Weighted Anderson clusters for a spin-(3/2, ½) Heisenberg strip with two sites, one hexagon and two heptagons per cell

Each cell n ∈ ℤ has spins aₙ and bₙ of lengths 3/2 and ½ (ħ = 1), and

H = Σₙ [aₙ·bₙ₊₁ + bₙ·aₙ₊₂ + aₙ·aₙ₊₂].

Bound the ground-state energy per cell, e, by sharing each coupling among its copies in a finite cluster, equally and then optimally.

Gaps come from the printed, rounded bounds.

If the translates of K add up to H, then e is at least K's lowest level. All bounds are verified and rounded outwards. On the consecutive sites a₁, b₁, a₂, b₂, a₃ (written a₁…a₃), equal shares give

K = a₁·b₂ + b₁·a₃ + a₁·a₃.

The lowest sectors of K begin at −4.770 for total spin ½ (8 multiplets), −(15 + 2√15)/4 ≈ −5.6865 for 3/2 (13), −4.770 for 5/2 (12) and −2.908 for 7/2 (8). So e ≥ −5.687.

On a₁…a₄, equal shares give

K = (1/2) (a₁·b₂ + a₂·b₃ + b₁·a₃ + b₂·a₄ + a₁·a₃ + a₂·a₄).

The lowest sectors of K begin at −5.348 for total spin ½ (46 multiplets), −4.836 for 3/2 (74), −4.084 for 5/2 (78) and −3.055 for 7/2 (62). So e ≥ −5.348.

The lowest multiplet has ⟨a₁·b₂⟩ = −0.90 and ⟨a₂·b₃⟩ = −1.17; ⟨b₁·a₃⟩ = −1.17 and ⟨b₂·a₄⟩ = −0.90. To first order, moving part of a positive coupling to a copy with a higher mean raises the level. Optimizing and rounding gives

K = 0.8 a₁·b₂ + 0.2 a₂·b₃ + 0.2 b₁·a₃ + 0.8 b₂·a₄ + 0.5 a₁·a₃ + 0.5 a₂·a₄.

The lowest sectors of K begin at −5.230 for total spin ½, −4.914 for 3/2, −4.335 for 5/2 and −3.468 for 7/2. So e ≥ −5.230. This cluster's −5.226 in the table below uses the shares before rounding.

Matrix-product states of bond dimension χ give e ≤ −3.581 (χ = 2), −3.852 (χ = 4), −3.935 (χ = 8), −3.979 (χ = 16), −4.013 (χ = 32) and −4.081 (χ = 48). For 6 of the 9 clusters tried, picked by their results, the table has the lower bound with equal shares, that level's total spin, and the bound with optimized shares. A gap is the distance to −4.081 as a fraction of |e| ≈ 4.081.

cluster | spins | states | equal shares | total spin | gap | optimized | gap | time
a₁…a₃ | 5 | 256 | −5.687 | 3/2 | 39% | −5.687 | 39% | 0.01 s
a₁…b₃ | 6 | 512 | −5.708 | 1 | 40% | −5.687 | 39% | 0.02 s
a₁…a₄ | 7 | 2048 | −5.348 | ½ | 31% | −5.226 | 28% | 0.06 s
a₁…b₄ | 8 | 4096 | −5.233 | 1 | 28% | −5.144 | 26% | 0.1 s
b₁…b₅ | 9 | 8192 | −5.132 | 3/2 | 26% | −5.106 | 25% | 0.3 s
a₁…a₅ | 9 | 16384 | −4.656 | 3/2 | 14% | −4.545 | 11% | 0.5 s

So −4.545 ≤ e ≤ −4.081. The lower bound comes from the row a₁…a₅, by a separate certificate that is not printed. On a₁…a₄ optimizing gains 0.122. With the rest kept equal, reweighting aₙ·bₙ₊₁ alone recovers 22% of the unrounded gain; bₙ·aₙ₊₂ alone, 22%; aₙ·aₙ₊₂ alone, under 0.1% (separate gains need not add up).

On a₁…a₅, the rounded shares below, listed from left to right, prove e ≥ −4.558. This cluster's −4.545 in the table above uses the shares before rounding. At the optimum, some state of the lowest level gives all copies of a term one mean. The means are uncertified.

term | copies' means at equal shares | new shares | common mean at the optimum | trial state
aₙ·bₙ₊₁ | −1.07, −0.50, −0.96 | 0.37, 0.31, 0.32 | −0.861 | −0.784
bₙ·aₙ₊₂ | −0.96, −0.50, −1.07 | 0.32, 0.31, 0.37 | −0.861 | −0.784
aₙ·aₙ₊₂ | −2.67, −3.58, −2.67 | 0.48, 0.04, 0.48 | −2.821 | −2.513

With coupling J on aₙ·aₙ₊₂, the cluster a₁…a₄ has these rounded best shares. The upper bounds use χ ≤ 16.

J | equal-share bound | shares of aₙ·bₙ₊₁ | bₙ·aₙ₊₂ | aₙ·aₙ₊₂ | e ≥ | e ≤
0.25 | −2.966 | 1, 0 | 0, 1 | 0.125, 0.125 | −2.769 | −2.272
0.5 | −3.740 | 0.9, 0.1 | 0.1, 0.9 | 0.25, 0.25 | −3.561 | −2.786
1.5 | −7.009 | 0.75, 0.25 | 0.25, 0.75 | 0.75, 0.75 | −6.932 | −5.299
2 | −8.709 | 0.75, 0.25 | 0.25, 0.75 | 1, 1 | −8.660 | −6.646